Weighted clusters for the spin-1/2 XY model in a field on the hexaboride net, J = (1, 1), Δ = 0, h = 1.2

Spins 1/2 sit on the infinite hexaboride net (octahedra joined into a cubic array). Its 3D cell has six sites (A1 to A6), and A3(1,0,0) is A3 shifted by (1,0,0) cells. Each cell's 15 bonds form two symmetry classes:
class 1, J₁ = 1: A1–A2, A1–A4, A1–A5, A1–A6, A2–A3, A2–A4, A2–A6, A3–A4, A3–A5, A3–A6, A4–A5, A5–A6 (making octahedra)
class 2, J₂ = 1: A1–A3(1,0,0), A2–A5(0,−1,0), A4–A6(0,0,1) (making dimers)
H = Σ J (SˣᵢSˣⱼ + SʸᵢSʸⱼ + Δ SᶻᵢSᶻⱼ) − h Σ Sᶻᵢ counts each bond once, with Δ = 0, h = 1.2 and ħ = 1. Bound the ground-state energy per site, e.

Bounds are rounded outwards (lower ones down, upper ones up), and a tiny safety margin can shift even round values. Gaps and percentages come from the printed numbers.

Let t₁, t₂ be the means of ⟨SˣSˣ + SʸSʸ⟩ over each class, z₁, z₂ those of ⟨SᶻSᶻ⟩ over each class and m that of ⟨Sᶻ⟩ over the sites. Then e = 2t₁ + 0.5 t₂ − 1.2 m. Let each bond take the field 0.24 |J| from each end. One bond splits by its total Sᶻ, with levels −0.5, 0.5, −0.24, 0.24. Term by term, e ≥ −(5/2) × 0.5 = −1.2500.

Any state bounds e from above. These repeat a unit along the given cell vectors, perhaps with commuting or disjoint gates on top, so that interval arithmetic can evaluate them on the infinite lattice.
optimized unit | repeated by | e ≤
twelve unentangled spins | (1,1,0) (1,0,1) (0,1,1) | −0.615 + 10⁻⁶
twelve spins with 30 commuting gates exp(−iθSᶻSᶻ), one a bond, in local axes | (1,1,0) (1,0,1) (0,1,1) | −0.6191
one 12-site cluster | (1,1,0) (1,0,1) (0,1,1) | −0.6184
two 12-site clusters joined by six 4-site gates | (1,0,1) (1,0,−1) (0,2,0) | −0.6205

For Anderson's cluster bound, spread one cell's total couplings, 12 for t₁, 3 for t₂, 0 for z₁, 0 for z₂ and −7.2 for m, over the matching terms in a cluster, to make an operator W. Averaged over its symmetry copies, ⟨W⟩ = 6e in the ground state, so e ≥ λ/6 for its lowest eigenvalue λ. The weights can be tuned, and other terms added with weights that cancel over equivalent places, since neither changes that average. These are six of 43 clusters tried with tuned weights, each the best trade-off of bound and simplicity in its size range, except V, picked as a weaker contrast:
I, A1 with four of its five neighbours: A1, A3(1,0,0), A2, A4, A6
II, A1 with its five neighbours and one further site: A1, A2, A4, A5, A6, A3, A3(1,0,0)
III, a class-1 triangle with its six neighbours: A1, A2, A6, A3, A4, A5, A3(1,0,0), A4(0,0,−1), A5(0,−1,0)
IV, a class-1 square with its six neighbours and two further sites: A1, A2, A3, A5, A4, A6, A4(0,0,−1), A6(0,0,1), A1(−1,0,0), A2(0,1,0), A3(1,0,0), A5(0,−1,0)
V, a class-2 bond with its eight neighbours and two further sites: A1, A3(1,0,0), A2, A4, A5, A6, A2(1,0,0), A4(1,0,0), A5(1,0,0), A6(1,0,0), A3, A1(1,0,0)
VI, a class-1 bond with its six neighbours and six further sites: A1, A2, A4, A6, A3, A5, A3(1,0,0), A5(0,−1,0), A4(0,0,−1), A6(0,0,1), A1(−1,0,0), A2(0,1,0), A1(0,−1,0), A2(1,0,0)

The table has certified lower bounds on e, with the number of free weights in brackets. The gap is from a row's best bound to the best trial state's energy, relative to that energy's magnitude, 0.6205.
cluster | sites | bonds by class | equal weights | tuned weights | added pair terms | added three-site terms | gap | seconds
I | 5 | 5+1 | −0.7380 | −0.6601 (7) | −0.6601 (9) | −0.6601 (19) | 6.4% | 0.1
II | 7 | 12+1 | −0.7199 | −0.6429 (7) | −0.6429 (9) | −0.6429 (23) | 3.6% | 0.4
III | 9 | 12+3 | −0.6564 | −0.6340 (6) | −0.6336 (8) | −0.6335 (40) | 2.1% | 0.4
IV | 12 | 12+6 | −0.6963 | −0.6312 (1) | none free | none free | 1.7% | 1
V | 12 | 24+1 | −0.7712 | −0.6353 (6) | −0.6336 (8) | −0.6334 (22) | 2.1% | 2
VI | 14 | 14+6 | −0.6983 | −0.6310 (20) | −0.6309 (54) | not run | 1.7% | 10
On VI, tuned weights close 87% of the gap from −0.6983 and added pair terms 0.13%.

Number the sites of IV from 1 to 12. Each row's terms share its weight evenly.
for | terms | equal weight | mean in a ground state of that W | tuned weight
t₁ | 1–2, 1–4, 1–5, 1–6, 2–3, 2–5, 2–6, 3–4, 3–5, 3–6, 4–5, 4–6 | 12 | −0.124 | 12
t₂ | 1–11, 2–12, 3–9, 4–10, 5–8, 6–7 | 3 | −0.095 | 3
z₁ | 1–2, 1–4, 1–5, 1–6, 2–3, 2–5, 2–6, 3–4, 3–5, 3–6, 4–5, 4–6 | 0 | −0.002 | 0
z₂ | 1–11, 2–12, 3–9, 4–10, 5–8, 6–7 | 0 | 0.085 | 0
m | 1, 2, 3, 4, 5, 6 | −3.6 | 0.198 | −6
m | 7, 8, 9, 10, 11, 12 | −3.6 | 0.469 | −1.2
Equal weights let m be 0.198 on site 1 but 0.469 on the equivalent site 7. Tuning gives these two terms the weights −1.0 and −0.20, and both means become 0.333 in a mixture of the tuned W's lowest states. For total Sᶻ = 2, 3, 4, 5, 6, W's lowest levels are −3.6219, −3.7341, −3.7867, −3.7693, −3.6000, and no other sector goes below the least of them. With these rounded weights, interval Cholesky factorization proves W ≥ −3.7868, so e ≥ −0.6312.

The best lower bound is the table's entry for VI with added pair terms, whose certificate isn't printed. So −0.6309 ≤ e ≤ −0.6205, which is 0.0055 to 0.0159 below the unentangled state's −0.615. Diagonalizing 12 sites with periods (1,1,0) (1,0,1) (0,1,1) gives an uncertified −0.6302.
uncertified mean | optimum of cluster VI | best trial state | difference × coefficient in e
t₁ | −0.0744 | −0.0590 | 0.0308
t₂ | −0.1523 | −0.1171 | 0.0176
z₁ | 0.1000 | 0.1299 | 0.0000
z₂ | 0.0936 | 0.1277 | 0.0000
m | 0.3382 | 0.3701 | −0.0383
The last column adds up to 0.0101, which differs from cluster VI's gap of 0.0104 owing to rounding.

Retuning cluster IV, without added terms, at other values of h gives these bounds, beside some of its uncertified means:
h | e ≥ | m
0.45 | −0.4593 | 0.11
0.7 | −0.4975 | 0.18
0.95 | −0.5544 | 0.25
1.45 | −0.7292 | 0.42
1.7 | −0.8501 | 0.50
2.2 | −1.1001 | 0.50
Used as a trial state at another h, the original ground state has energy e + (−m)(h − 1.2), which can't be below that row's bound. Since e ≤ −0.6205, h = 1.45 gives m ≤ (−0.7292 + 0.6205)/(−0.25) ≤ 0.435 and h = 0.95 gives m ≥ (−0.5544 + 0.6205)/0.25 ≥ 0.264.